Ground state of 29 particles with the Yukawa repulsion exp(−3r)/r in a hard-walled disc

29 identical classical particles are confined to the disc ρ ≤ 1 in 2 dimensions. Each of the 406 pairs adds v = exp(−3r)/r, with r the straight-line distance. Enclose the lowest energy E₀ over all configurations.

Bounds, including the cost of any other n, are rounded outwards (lower ones down, upper ones up). Gaps come from the printed bounds.

The tangent in r² at r = 1.44 gives v ≥ 0.033803 − 0.011848r² (rounded outwards). All points lie in a ball of squared radius 1, so Σ_pairs r² ≤ 841, and E₀ ≥ 3.7. A regular 29-gon at ρ = 1 has the distances 0.216, 0.43, 0.639, 0.84, 1.031, 1.21, 1.375, 1.524, 1.655, 1.767, 1.858, 1.927, 1.974, 1.997. Unrounded, they give v = 2.417, 0.6404, 0.2305, 0.09587, 0.04398, 0.02189, 0.01174, 0.006775, 0.004211, 0.002822, 0.002043, 0.001601, 0.001359, 0.001252, so E₀ ≤ 101.0.

The best of 600 numerical descents (one mirror line), with its particles grouped by ρ, and with distances and energies from the unrounded positions:
particles | ρ | azimuths φ (°) | nearest r | Σv within
2 | 0.187 | 171 351 | 0.375 | 0.866
8 | 0.55 to 0.59 | 14 59 103 147 194 239 283 327 | 0.413 | 6.285
19 | 1 | 0 19 38 57 76 95 114 132 152 171 190 209 228 247 265 284 303 322 341 | 0.33 | 27.539
Pairs between rows add 5.754 (1 with 2), 2.114 (1 with 3), 19.107 (2 with 3). The total, verified and rounded up, gives E₀ ≤ 61.665.

Let K(x, x′) = Σ_m K_m(ρ, ρ′) cos m(φ − φ′). If each K_m is a positive semidefinite form in a few functions of ρ, then Σ_ij K, with i = j included, is a sum of squares. Subtracting it and sharing the one-body terms among the pairs gives E₀ ≥ 406 min [v − 2K(x, x′) + W(x) + W(x′)] with W = −K(x, x)/28. With functions adapted to the trial configuration above, a semidefinite program picks K at sampled positions, and the minimum is then bounded rigorously on small cells that cover all positions. Its dual, the relaxed optimum, is a pair distribution that no configuration need have. The table gives its (uncertified) particle count and mean ρ in zones cut midway between the rows above. Gaps are relative to 29a|v′(a)| = 65.3, with a = 0.329 the median nearest distance.
functions for m = 0, 1, … | relaxed optimum | lower bound | gap | seconds
4 2 2 1 1 | 1.74 at 0.28, 1.28 at 0.47, 25.98 at 1 | 31.5 | 46% | 6.1
5 3 3 2 2 1 1 1 1 | 1.13 at 0.1, 6.32 at 0.52, 21.55 at 1 | 52.06 | 15% | 7.1
6 5 4 4 3 3 3 2 2 1 1 1 1 | 1.5 at 0.13, 7.54 at 0.55, 19.96 at 1 | 60.07 | 2.4% | 7.4
9 7 6 6 5 5 5 4 4 3 3 3 2 2 1 1 1 1 1 | 2 at 0.19, 8 at 0.57, 19 at 1 | 61.594 | 0.11% | 11
11 9 9 8 8 7 7 7 6 6 5 5 5 4 4 3 3 3 2 2 2 1 1 1 1 1 | 2 at 0.19, 8.01 at 0.57, 18.99 at 1 | 61.604 | 0.093% | 14

A harmonic costs nothing on a thin ring where its own sum vanishes. On the trial's largest row, the unrounded angles give Σ_ij cos m(φ − φ′) = 6×10⁻⁶, 0.01, 3×10⁻⁵, 0.0001, 2×10⁻⁵, 0.003, 5×10⁻⁶, 0.01, 0.0002, 0.0001, 0.02, 2×10⁻⁵, 0.01, 0.0002 for m = 1 to 14. Most of the best kernel's gap of 0.061 is lost in passing from sampled positions to whole cells.

The number n of particles with ρ < 0.78125 is 10 in the trial and 10.01 in the best kernel's relaxed optimum. Once n is fixed, pairs with two, one or no particles there can have separate minima. For n = 10 a new kernel gives 45 × 0.149487 + 190 × 0.15197 + 171 × 0.152119 ≥ 61.613. One more kernel is made for n = 0 to 9 together and one for n = 11 to 29 together (71 s in all), and each n takes the best bound from any kernel, the earlier ones included:
n | E, at least
0 to 7 | 62.746
8 | 62.356
9 | 61.921
10 | 61.613
11 | 61.872
12 | 62.320
13 to 29 | 62.780
Every ground state thus has n = 10, and any other n costs at least 0.2 more. In all, 61.613 ≤ E₀ ≤ 61.665, a gap of 0.080% against the tangent's 89%.